First hole band in a continuum model of twisted bilayer MoSe₂ at 3.7°

Take a moiré period of 5.1 nm and a mass of 0.6 mₑ, rounded so that a wave p = (h, j), in reciprocal vectors 60° apart, costs 129|p|² = 129(h² + hj + j²) meV. Summing over g = (1, 0), (−1, 1), (0, −1), and with illustrative couplings, one valley's holes see −10 Σ cos(g·r + 108°) in layer 1 and −10 Σ cos(g·r − 108°) in layer 2. Tunnelling out of layer 2 multiplies by −24 Σ exp(iq·r), over q = (−1/3, −1/3), (2/3, −1/3), (−1/3, 2/3). Bloch vector k has p = k + G + K in layer 1 and k + G − K in layer 2, with K = (1/3, 1/3). G is any reciprocal vector. With bands E₁(k) ≤ E₂(k) ≤ …, bound the first one's width W and the gap Δ = min E₂ − max E₁, and test whether the band is topological.

Bounds not marked as approximate are rounded outwards (lower ones down, upper ones up), scaled squared distances up and margins down. Percentages and bounds on W and Δ come from the printed numbers.

The potential is at least −29.4 and the tunnelling at most 72 in norm, so H ≥ 129|p|² − 101.4. Using that on the waves beyond a cutoff, in the Schur complement, gives a lower matrix to set against Ritz's. At Γ and ±K, combine each wave with its turns by 120°, which takes (1, 0) to (−1, 1), and by 240°, weighted by 1, ωᵐ and ω²ᵐ, with ω = exp(2πi/3). H conserves this rotation index m, and the waves with |p|² ≤ 1/3 give these small matrices:

k | m | layer: diagonal entry | size of coupling | lowest level ≤ | with more waves
Γ | 0 | 1: 43 − 10 cos 108° ≈ 46.09; 2: 43 − 10 cos 108° ≈ 46.09 | 48 | −1.9 | [−4.6, −4.5]
Γ | 1 | 1: 43 − 10 cos 228° ≈ 49.69; 2: 43 − 10 cos 228° ≈ 49.69 | 24 | 25.7 | [19.3, 19.4]
Γ | 2 | 1: 43 − 10 cos 348° ≈ 33.22; 2: 43 − 10 cos 348° ≈ 33.22 | 24 | 9.3 | [7.8, 7.9]
K | 0 | 1: 43 − 10 cos 108° ≈ 46.09; 2: 0 | 24√3 | −24.4 | [−26.4, −26.3]
K | 1 | 1: 43 − 10 cos 348° ≈ 33.22 | – | 33.3 | [22.4, 22.5]
K | 2 | 1: 43 − 10 cos 228° ≈ 49.69 | – | 49.7 | [35.3, 35.4]

Inversion with the layers swapped gives −K the levels of K, with the same m. In the whole zone |k| ≤ 1/√3, and one lower matrix serves for all levels below 24 if the omitted waves lie higher:

waves | omitted waves at least | upper − lower for E₁ and E₂ at the corners
24 | 129(√(13/3) − 1/√3)² − 101.4 ≈ 191 | up to about 0.14
42 | 129(√(19/3) − 1/√3)² − 101.4 ≈ 384 | up to about 0.00077

The symmetry k → −k, the rotations and a mirror with complex conjugation leave 1/12 of the zone, a triangle with corners Γ = (0, 0), M = (1/2, 0) and K = (1/3, 1/3). Cut it into cells, and let μ ≤ E₁ be the lower matrix's least eigenvalue. For any point c, μ − 129|k − c|² is concave in k, so its least value at the corners bounds the whole cell. With rounded entries, four triangles give E₁ ≥ −27.2:

corners | μ there | c | 129 × squared distance to c | least difference
Γ, M, (1/6, 1/6) | −4.6, −24.2, −19.7 | (0.4, 0) | 20.7, 1.3, 5.6 | −25.5
(1/6, 1/6), (1/3, 1/12), K | −19.7, −22.9, −26.4 | (0.33, 0.26) | 6.6, 4.0, 0.8 | −27.2
(1/3, 1/12), (5/12, 1/6), K | −22.9, −25.3, −26.4 | (0.33, 0.26) | 4.0, 1.1, 0.8 | −27.2
(1/3, 1/12), M, (5/12, 1/6) | −22.9, −24.2, −25.3 | (0.44, 0.12) | 2.2, 1.4, 0.3 | −25.6

From above, freeze each cell's lowest state at its centre. Its energy is convex in k, so the corners prove E₁ ≤ 0.0:

corners | frozen state's energy there
Γ, (1/4, 0), (1/12, 1/12) | 0.0, −15.8, −10.6
(1/12, 1/12), (1/4, 0), (1/6, 1/6) | −10.7, −15.9, −18.8
(1/6, 1/6), M, K | −18.4, −20.4, −24.2
(1/4, 0), M, (1/6, 1/6) | −16.9, −22.8, −17.2

E₂ is bounded from below like E₁, after adding to the lower matrix a large multiple of the projector on the centre's lowest state, which has rank one. Conversely, E₁ ≤ −26.358 at K, E₁ ≥ −4.503 at Γ and E₂ ≤ 7.850 at Γ, so Δ ≤ 12.353 and W ≥ 21.855. The slack is the distance to that, as a share of it. Now bisect the worst cell repeatedly, each half keeping its parent's bound if that is better. Here the corner values and distances aren't rounded.

triangles, at most | min E₁ ≥ | max E₁ ≤ | min E₂ ≥ | W ≤ | slack | time
4 | −27.1 | 0.0 | 5.1 | 27.1 | 24% | 89 ms
16 | −26.367 | −4.499 | 7.846 | 21.868 | 0.059% | 0.4 s

So 21.855 ≤ W ≤ 21.868 and 12.345 ≤ Δ ≤ 12.353 meV. The band is isolated, with Δ/W ≥ 0.56, and has m = 0, 0 and 0 at Γ, K and −K. Up to sign, their sum is the Chern number modulo 3, so that is a multiple of 3, perhaps zero.

As the bias (half of which is added to layer 1, and half taken from the last layer) varies from its 0 meV, these are the lowest state's m and the least margin by which it lies below the next:

bias | Γ | K | −K
0 | 0, by 12 | 0, by 48 | 0, by 48
5 | 0, by 12 | 0, by 52 | 0, by 45
15 | 0, by 11 | 0, by 58 | 0, by 39
40 | 0, by 8.5 | 0, by 75 | 0, by 26
80 | 0, by 3.1 | 0, by 100 | 0, by 12